XY network of six spins with a uniform cavity mode

With Pauli matrices X, Y, Z, and no cut-off on the quanta, whose energy is the unit,
H = h + a†a + gV(a + a†), g = 0.3,
h = 0.5(X₁ + X₂ + X₃ + X₄ + X₅ + X₆) + 0.5(X₁X₂ + Y₁Y₂ + X₂X₃ + Y₂Y₃ + X₂X₄ + Y₂Y₄ + X₂X₅ + Y₂Y₅ + X₂X₆ + Y₂Y₆ + X₃X₄ + Y₃Y₄ + X₃X₅ + Y₃Y₅ + X₄X₅ + Y₄Y₅),
V = Z₁ + Z₂ + Z₃ + Z₄ + Z₅ + Z₆.
Enclose the lowest energy E.

Bounds are rounded outwards (lower ones down, upper ones up). Gaps come from the printed numbers.

h has the lowest level −3.856. With |A|² = A†A, dropping |a + gV|² leaves h − 0.09V² ≥ −4.206, where
V² = 6 + 2(Z₁Z₂ + Z₁Z₃ + Z₁Z₄ + Z₁Z₅ + Z₁Z₆ + Z₂Z₃ + Z₂Z₄ + Z₂Z₅ + Z₂Z₆ + Z₃Z₄ + Z₃Z₅ + Z₃Z₆ + Z₄Z₅ + Z₄Z₆ + Z₅Z₆).
The bound ignores the commutators
C = [h, V] = −i(Y₁ + Y₂ + Y₃ + Y₄ + Y₅ + Y₆),
D = [V, C] = −2(X₁ + X₂ + X₃ + X₄ + X₅ + X₆),
C†C = 6 + 2(Y₁Y₂ + Y₁Y₃ + Y₁Y₄ + Y₁Y₅ + Y₁Y₆ + Y₂Y₃ + Y₂Y₄ + Y₂Y₅ + Y₂Y₆ + Y₃Y₄ + Y₃Y₅ + Y₃Y₆ + Y₄Y₅ + Y₄Y₆ + Y₅Y₆).

Eigenstates have ⟨[H, Va]⟩ = ⟨(C − V)a − gV²⟩ = 0. Adding cg times this and its adjoint turns the square into |a + g(1 − c)V − gcC|², and leaves h − g²[(1 + c²)V² − c(1 − c)D + c²C†C]. Its lowest level, a lower bound on E for any c, is at least −4.184 at c = 0.05, −4.171 at 0.1, −4.170 at 0.15, −4.180 at 0.2 and −4.203 at 0.25 (near the best of eleven values tried, 10 ms in all). For c = 0.15 the operator is
h − 0.092025V² + 0.011475D − 0.002025C†C = −0.5643 + 0.47705(X₁ + X₂ + X₃ + X₄ + X₅ + X₆) + 0.5(X₁X₂ + X₂X₃ + X₂X₄ + X₂X₅ + X₂X₆ + X₃X₄ + X₃X₅ + X₄X₅) + 0.49595(Y₁Y₂ + Y₂Y₃ + Y₂Y₄ + Y₂Y₅ + Y₂Y₆ + Y₃Y₄ + Y₃Y₅ + Y₄Y₅) − 0.18405(Z₁Z₂ + Z₁Z₃ + Z₁Z₄ + Z₁Z₅ + Z₁Z₆ + Z₂Z₃ + Z₂Z₄ + Z₂Z₅ + Z₂Z₆ + Z₃Z₄ + Z₃Z₅ + Z₃Z₆ + Z₄Z₅ + Z₄Z₆ + Z₅Z₆) − 0.00405(Y₁Y₃ + Y₁Y₄ + Y₁Y₅ + Y₁Y₆ + Y₃Y₆ + Y₄Y₆ + Y₅Y₆).

The adiabatic bound works with the coordinate q = (a + a†)/2 instead. The zero-point energy of an oscillator of frequency κ gives a†a ≥ (1 − κ²)q² − (1 − κ)/2, and what is left can be minimized at each q. The lowest level of h + 0.6qV is concave in q, so it lies above its chords, and its slope is at most 3.6 in size. At q = 0, ±0.4, …, ±2.4 it is at least −3.856, −3.953, −4.532, −5.375, −6.382, −7.616, −8.973. With κ = 0.2 the worst piece is −2.354 − 2.5175q + 0.96q² − 0.4, at q ≈ 1.311, so E ≥ −4.405. A finer and wider grid gives −4.394 at κ = 0.2, and a coherent state at q = 1.1 gives E ≤ −3.941.

Ritz gives −3.934 with 1 quantum, −3.946 with 2, −4.018 with 4 and −4.04889 with 8. From below, E ≥ x if every 64×64 pivot Fₙ = h + n − x − (n + 1)g²VFₙ₊₁⁻¹V is positive, where a completed square shows Fₙ ≥ n/2 for large n. With that and Ritz at 23 quanta, E is in [−4.0497390, −4.0497389] (0.1 s). Relative to the shift from h's level (≈ 0.194) the gaps are 81% (square), 62% (commutator) and 177% (adiabatic).

uncertified means | h | V² | D | C†C
lowest level at c = 0 | −3.07 | 12.61 | 6.05 | 2.72
at c = 0.15 | −2.96 | 13.79 | 5.79 | 2.87
Ritz state, with ⟨a†a⟩ ≈ 1.1 | −2.81 | 14.19 | 5.13 | 4.31

As g varies, with the lower bounds on the left:
g | square | commutator (c) | adiabatic (κ) | E | coherent state
0.075 | −3.866 | −3.864 (0.25) | −3.876 (0.96) | [−3.861, −3.860] | −3.855
0.15 | −3.897 | −3.887 (0.25) | −3.931 (0.85) | [−3.876, −3.875] | −3.855
0.225 | −3.952 | −3.929 (0.25) | −4.056 (0.6) | [−3.904, −3.903] | −3.855
0.3 | −4.206 | −4.170 (0.15) | −4.394 (0.2) | [−4.050, −4.049] | −3.941
0.45 | −7.538 | −7.533 (0.02) | −7.997 (0.05) | [−7.509, −7.508] | −7.502
0.6 | −13.117 | −13.115 (0.01) | −13.596 (0) | [−13.098, −13.097] | −13.088